Replacing the long-range repulsion in a 12-dot piece of the triangular lattice by a short-range lower bound

The dots, with one orbital each, lie on a triangular grid:

   1   2   3   4   5
 6   7   8   9  10  11
          12

The 21 nearest-neighbour bonds are 1–2–3–4–5, 6–7–8–9–10–11, 1–6, 1–7, 2–7, 2–8, 3–8, 3–9, 4–9, 4–10, 5–10, 5–11, 8–12 and 9–12. The Hamiltonian is H = −t Σ hᵢⱼ + U Σ nᵢ↑nᵢ↓ + Σ Vᵢⱼnᵢnⱼ, where hᵢⱼ = Σσ (c†ᵢσ cⱼσ + h.c.) hops along a bond. Here t = 1 and U = 4, so energies are in units of t. The last sum has each pair of dots once. At r spacings apart, Vᵢⱼ is 1/r rounded to 0.01.

E₀ is the lowest energy of this finite extended Hubbard model with four electrons. How much of the repulsion can a short-range model keep, while staying below it as an operator?

Bounds are rounded outwards (lower ones down, upper ones up), and the uniform repulsion W is rounded down. Errors come from the printed numbers.

Up to one-body terms the repulsion is ½Σᵢⱼ Vᵢⱼnᵢnⱼ, with Vᵢᵢ = U. Some of its rows are:
dot 1: 4.00, 1.00, 0.50, 0.33, 0.25, 1.00, 1.00, 0.58, 0.38, 0.28, 0.22, 0.38
dot 2: 1.00, 4.00, 1.00, 0.50, 0.33, 0.58, 1.00, 1.00, 0.58, 0.38, 0.28, 0.50
dot 3: 0.50, 1.00, 4.00, 1.00, 0.50, 0.38, 0.58, 1.00, 1.00, 0.58, 0.38, 0.58
dot 6: 1.00, 0.58, 0.38, 0.28, 0.22, 4.00, 1.00, 0.50, 0.33, 0.25, 0.20, 0.38
dot 7: 1.00, 1.00, 0.58, 0.38, 0.28, 1.00, 4.00, 1.00, 0.50, 0.33, 0.25, 0.58
dot 8: 0.58, 1.00, 1.00, 0.58, 0.38, 0.50, 1.00, 4.00, 1.00, 0.50, 0.33, 1.00

Put xᵢ = nᵢ − ρᵢ, with ρ = (0.37, 0.38, 0.25, 0.38, 0.37, 0.27, 0.44, 0.36, 0.36, 0.44, 0.27, 0.11) rounded from the symmetry-averaged density of H's numerical ground state and adjusted so that Σxᵢ = 0; all eigenvalues below are on such neutral vectors. If V − W is positive semidefinite on them, dropping ½x·(V − W)x can only lower the energy. This is Onsager's argument, and it leaves the repulsion W and a one-body potential. The simpler model's ground state, tried in the full H, also gives an upper bound. A uniform on-site W can be as large as V's least eigenvalue, 2.616, whose charge pattern is (0.16, −0.40, 0.56, −0.40, 0.16, −0.19, 0.28, −0.20, −0.20, 0.28, −0.19, 0.12). With W = 2.61, the dropped term's mean in H's numerical ground state is spread over V's eigenvectors as follows.

eigenvalue v | ⟨x²⟩ along it | ½(v − 2.61)⟨x²⟩
2.616 | 0.3172 | 0.001
2.640 | 0.3543 | 0.005
2.750 | 0.3107 | 0.022
2.759 | 0.3372 | 0.025
3.000 | 0.3007 | 0.059
3.032 | 0.2699 | 0.057
3.106 | 0.3407 | 0.084
3.436 | 0.2593 | 0.107
3.773 | 0.2056 | 0.120
4.468 | 0.1716 | 0.159
5.780 | 0.0856 | 0.136

A small semidefinite program then chooses, for each of three ranges, a W that is positive semidefinite on neutral vectors and makes that mean nearly least, and V − W ⪰ 0 is checked exactly after rounding. The table has one entry of each symmetry class where some W isn't 0.

dot or pair | V | W on-site | W up to one bond | W up to two bonds
1 | 4.00 | 2.82 | 3.41 | 3.73
2 | 4.00 | 2.59 | 3.13 | 3.55
3 | 4.00 | 2.32 | 3.22 | 3.38
6 | 4.00 | 2.72 | 3.52 | 3.77
7 | 4.00 | 2.73 | 3.22 | 3.65
8 | 4.00 | 2.54 | 3.19 | 3.46
12 | 4.00 | 3.02 | 3.13 | 3.41
1–2 | 1.00 | 0 | 0.33 | 0.67
1–6 | 1.00 | 0 | 0.52 | 0.79
1–7 | 1.00 | 0 | 0.38 | 0.72
2–3 | 1.00 | 0 | 0.34 | 0.49
2–7 | 1.00 | 0 | 0.23 | 0.62
2–8 | 1.00 | 0 | 0.21 | 0.52
3–8 | 1.00 | 0 | 0.29 | 0.44
6–7 | 1.00 | 0 | 0.42 | 0.76
7–8 | 1.00 | 0 | 0.29 | 0.58
8–9 | 1.00 | 0 | 0.33 | 0.48
8–12 | 1.00 | 0 | 0.37 | 0.50
1–3 | 0.50 | 0 | 0 | 0.08
1–8 | 0.58 | 0 | 0 | 0.20
2–4 | 0.50 | 0 | 0 | 0.07
2–6 | 0.58 | 0 | 0 | 0.29
2–9 | 0.58 | 0 | 0 | 0.11
2–12 | 0.50 | 0 | 0 | 0.04
3–7 | 0.58 | 0 | 0 | 0.12
3–12 | 0.58 | 0 | 0 | 0.03
6–8 | 0.50 | 0 | 0 | 0.16
7–9 | 0.50 | 0 | 0 | 0.08
7–12 | 0.58 | 0 | 0 | 0.15

Each interacting model's energy is certified by Cholesky factorization in every spin sector, in about 2.1 s. The best determinant found gives −8.716, which is 0.333 above the last row's upper bound. Errors are measured from that bound, as shares of this correlation energy.

W | largest eigenvalue of V − W | dropped term's mean in H's state | Σ⟨nᵢ↑nᵢ↓⟩ in the simpler model | E₀ ≥ | E₀ ≤ | lower bound's error
none (Hartree) | 5.78 | 4.628 | 0.35 | −13.962 | −8.659 | 1475%
uniform on-site | 3.17 | 0.775 | 0.21 | −9.855 | −9.015 | 242%
on-site | 3.06 | 0.694 | 0.21 | −9.773 | −9.015 | 217%
up to one bond | 1.47 | 0.168 | 0.19 | −9.223 | −9.045 | 52%
up to two bonds | 0.14 | 0.047 | 0.19 | −9.097 | −9.049 | 14%
all of V | 0.00 | 0.000 | 0.19 | −9.050 | −9.049 | –

Cutting V off in the fluctuations x, while keeping the one-body potential, isn't safe. Taking U alone or U and the bonds' Vᵢⱼ as W leaves least eigenvalues of −1.38 and −1.58 in V − W, and gives energies of about −7.800 and −8.884, both above E₀.